The mixture A₃BC in a three-dimensional trap, with Gaussian forces

Three bosons A of mass 1, one particle B of mass 1 and one particle C of mass 4 move in ℝ³, each with p²/2m + ½mx² (ħ = ω = 1). A pair at distance r has V = −2 exp(−r²) for AA, V = −6 exp(−r²) for AB, V = 2 exp(−r²) for AC and V = 2 exp(−r²) for BC. E is the ground-state energy.

Bounds, including those on the pairs' levels, are rounded outwards (lower ones down, upper ones up). The gap and percentages come from the printed numbers.

The total mass is 3 + 1 + 4 = 8. Post's identity makes H − 3/2 a sum of pair terms ½wp² + ½kr² + V, with k = mm′/8 and w = (m + m′)²/(8mm′). Bazley's projection certifies their levels.
pair | number | k | w | √(wk) | first order | level ≥
AA | 3 | 1/8 | 1/2 | 0.2500 | 0.3750 − 0.3849 | −0.3248
AB | 3 | 1/8 | 1/2 | 0.2500 | 0.3750 − 1.1547 | −2.7911
AC | 3 | 1/2 | 25/32 | 0.6250 | 0.9375 + 0.5926 | 1.3838
BC | 1 | 1/2 | 25/32 | 0.6250 | 0.9375 + 0.5926 | 1.3838
So E ≥ 1.5 − 3 × 0.3248 − 3 × 2.7911 + 3 × 1.3838 + 1.3838 = −2.3125.

The internal kinetic energy of A₃ can be reshared, since any normalized mix of pᵢ − P/N, pⱼ − P′/N′ and two species' relative momentum is conjugate to r, with P and P′ their total momenta. A share s from N bosons of total mass M gives like pairs w = 4s/M, and n unlike pairs √w = Σ√(s(N − 1)²/Mn) + √((M + M′)²/8MM′n). A gives 0.414 (was 3/8) to AA, 0.562 (was 1/8) to AB and 0.024 (was 1/2) to AC (0.40 s to optimize).
pair | w, rounded down | √(wk) | first order | level ≥
AA | 0.414 × 4/3 ≥ 0.55200 | 0.26268 | 0.3940 − 0.3662 | −0.2659
AB | [√(0.562 × 4/9) + √(2/9)]² ≥ 0.94319 | 0.34336 | 0.5150 − 0.8273 | −1.8570
AC | [√(0.024 × 4/9) + √(49/288)]² ≥ 0.26600 | 0.36469 | 0.5470 + 0.8794 | 1.1209
BC | 25/32 ≥ 0.78125 | 0.6250 | 0.9375 + 0.5926 | 1.3838
Now E ≥ 1.5 − 3 × 0.2659 − 3 × 1.8570 + 3 × 1.1209 + 1.3838 = −0.1222.

From above take exp(−½Σar²), with a = 0.53 for AA, 0.95 for AB, 0.21 for AC and 0.2 for BC. A pair has ⟨r²⟩ = (3/2)R and ⟨exp(−r²)⟩ = (1 + R)^(−3/2), where R is its resistance in a network of conductances a. Modes within A have stiffness 3 × 0.53 + 1 × 0.95 + 1 × 0.21 = 2.75. Energies are rounded up.
pair | R | (3/4)a(1/m + 1/m′) | (3/4)kR | ⟨V⟩ | all such pairs
AA | 2/2.75 ≈ 0.7273 | 0.7950 | 0.0682 | −0.8810 | −0.0534
AB | (2/3)/2.75 + 1/3.0018 ≈ 0.57556 | 1.4250 | 0.0540 | −3.0338 | −4.6644
AC | (2/3)/2.75 + 1/0.8169 ≈ 1.4666 | 0.1969 | 0.5500 | 0.5163 | 3.7896
BC | 1/0.71595 ≈ 1.3967 | 0.1875 | 0.5238 | 0.5391 | 1.2504
With the centre of mass, E ≤ 1.8222.

So −0.1222 ≤ E ≤ 1.8222. The gap 1.9444 is 14% of the trial state's Σ|⟨V⟩| = 13.8, and resharing closed 53% of Post's. Gaussians of the unrounded widths overshoot the reshared levels by totals of 0.0670 for AA, 0.3188 for AB, 0.2443 for AC and 0.0986 for BC, leaving 1.2157 for the trial state's extra kinetic energy and rounding. Attraction wins, as E is below the free 7.5. Without the trap this state has internal energy −2.218 or less, so some of the atoms bind by themselves.

Changing only AB gives:
V for AB | A's share to AB | Post | reshared | upper
6 exp(−r²) | 0.049 | 8.147 | 8.930 | 10.336
−3 exp(−r²) | 0.38 | 3.482 | 4.658 | 5.843
−12 exp(−r²) | 0.717 | −15.754 | −11.606 | −8.500